A separable force with a repulsive part

(a) An s wave u(r), with u(0) = 0, has the energy ∫u′² − g(∫Au)² + h(∫Bu)², where A = e^(−r/2) + e^(−r), B = e^(−2r), g = 8 and h = 24. Enclose its lowest energy E₀.
(b) As in (a), with g = 12.
(c) As in (a), with g = 36.

Bounds are rounded outwards (lower ones down, upper ones up), and the test's values are rounded towards 1. Gaps and percentages come from the rounded numbers as printed.

(a) Dropping both positive terms, E₀ ≥ −g∫A² = −8(1 + 2/3 + 2/3 + 1/2) = −68/3. To keep the kinetic energy, let [·, ·] be the form of the inverse of κ² − d²/dr², so that [e^(−ar), e^(−br)] = 1/((a + b)(a + κ)(b + κ)). By Cauchy–Schwarz, E₀ ≥ −κ² exactly when g([A, A] − [A, B]²/(1/h + [B, B])) ≤ 1.

Without the repulsion, κ = 9/2 passes, as g[A, A] = 8(1/25 + 4/165 + 4/165 + 2/121) = 7624/9075 ≤ 1. So E₀ ≥ −81/4.

At κ = 4, [A, A] = 4/81 + 4/135 + 4/135 + 1/50 = 521/4050, [A, B] = 2/135 + 1/90 = 7/270 and [B, B] = 1/144. The test gives 8(521/4050 − (7/270)²/(7/144)) ≤ 0.919, so E₀ ≥ −16.

At κ = 7/2, [A, A] = 1/16 + 1/27 + 1/27 + 2/81 = 209/1296, [A, B] = 1/55 + 4/297 = 47/1485 and [B, B] = 1/121. The test gives 8(209/1296 − (47/1485)²/(145/2904)) ≥ 1.12, so E₀ < −49/4.

So −16.0 ≤ E₀ ≤ −12.2, a gap of 26% of the binding energy. Numerically (uncertified) E₀ ≈ −14.35. On the same scale the lower bounds −22.7, −20.3 and −16.0 miss it by 58%, 41% and 11%, and the upper by 15%.

(b) Dropping both positive terms, E₀ ≥ −g∫A² = −12(1 + 2/3 + 2/3 + 1/2) = −34.

Without the repulsion, κ = 11/2 passes, as g[A, A] = 12(1/36 + 2/117 + 2/117 + 2/169) = 449/507 ≤ 1. So E₀ ≥ −121/4.

At κ = 5, [A, A] = 4/121 + 2/99 + 2/99 + 1/72 = 761/8712, [A, B] = 4/385 + 1/126 = 127/6930 and [B, B] = 1/196. The test gives 12(761/8712 − (127/6930)²/(55/1176)) ≤ 0.963, so E₀ ≥ −25.

At κ = 9/2, [A, A] = 1/25 + 4/165 + 4/165 + 2/121 = 953/9075, [A, B] = 4/325 + 4/429 = 232/10725 and [B, B] = 1/169. The test gives 12(953/9075 − (232/10725)²/(193/4056)) ≥ 1.14, so E₀ < −81/4.

So −25.0 ≤ E₀ ≤ −20.2, a gap of 20% of the binding energy. Numerically (uncertified) E₀ ≈ −23.85. On the same scale the lower bounds −34.0, −30.3 and −25.0 miss it by 43%, 27% and 4.8%, and the upper by 15%.

(c) Dropping both positive terms, E₀ ≥ −g∫A² = −36(1 + 2/3 + 2/3 + 1/2) = −102.

Without the repulsion, κ = 10 passes, as g[A, A] = 36(4/441 + 4/693 + 4/693 + 1/242) = 5282/5929 ≤ 1. So E₀ ≥ −100.

At κ = 19/2, [A, A] = 1/100 + 2/315 + 2/315 + 2/441 = 1201/44100, [A, B] = 2/575 + 4/1449 = 226/36225 and [B, B] = 1/529. The test gives 36(1201/44100 − (226/36225)²/(553/12696)) ≤ 0.949, so E₀ ≥ −361/4.

At κ = 9, [A, A] = 4/361 + 2/285 + 2/285 + 1/200 = 6523/216600, [A, B] = 4/1045 + 1/330 = 43/6270 and [B, B] = 1/484. The test gives 36(6523/216600 − (43/6270)²/(127/2904)) ≥ 1.045, so E₀ < −81.

So −90.3 ≤ E₀ ≤ −81.0, a gap of 11% of the binding energy. Numerically (uncertified) E₀ ≈ −85.10. On the same scale the lower bounds −102.0, −100.0 and −90.3 miss it by 20%, 18% and 6.1%, and the upper by 4.8%.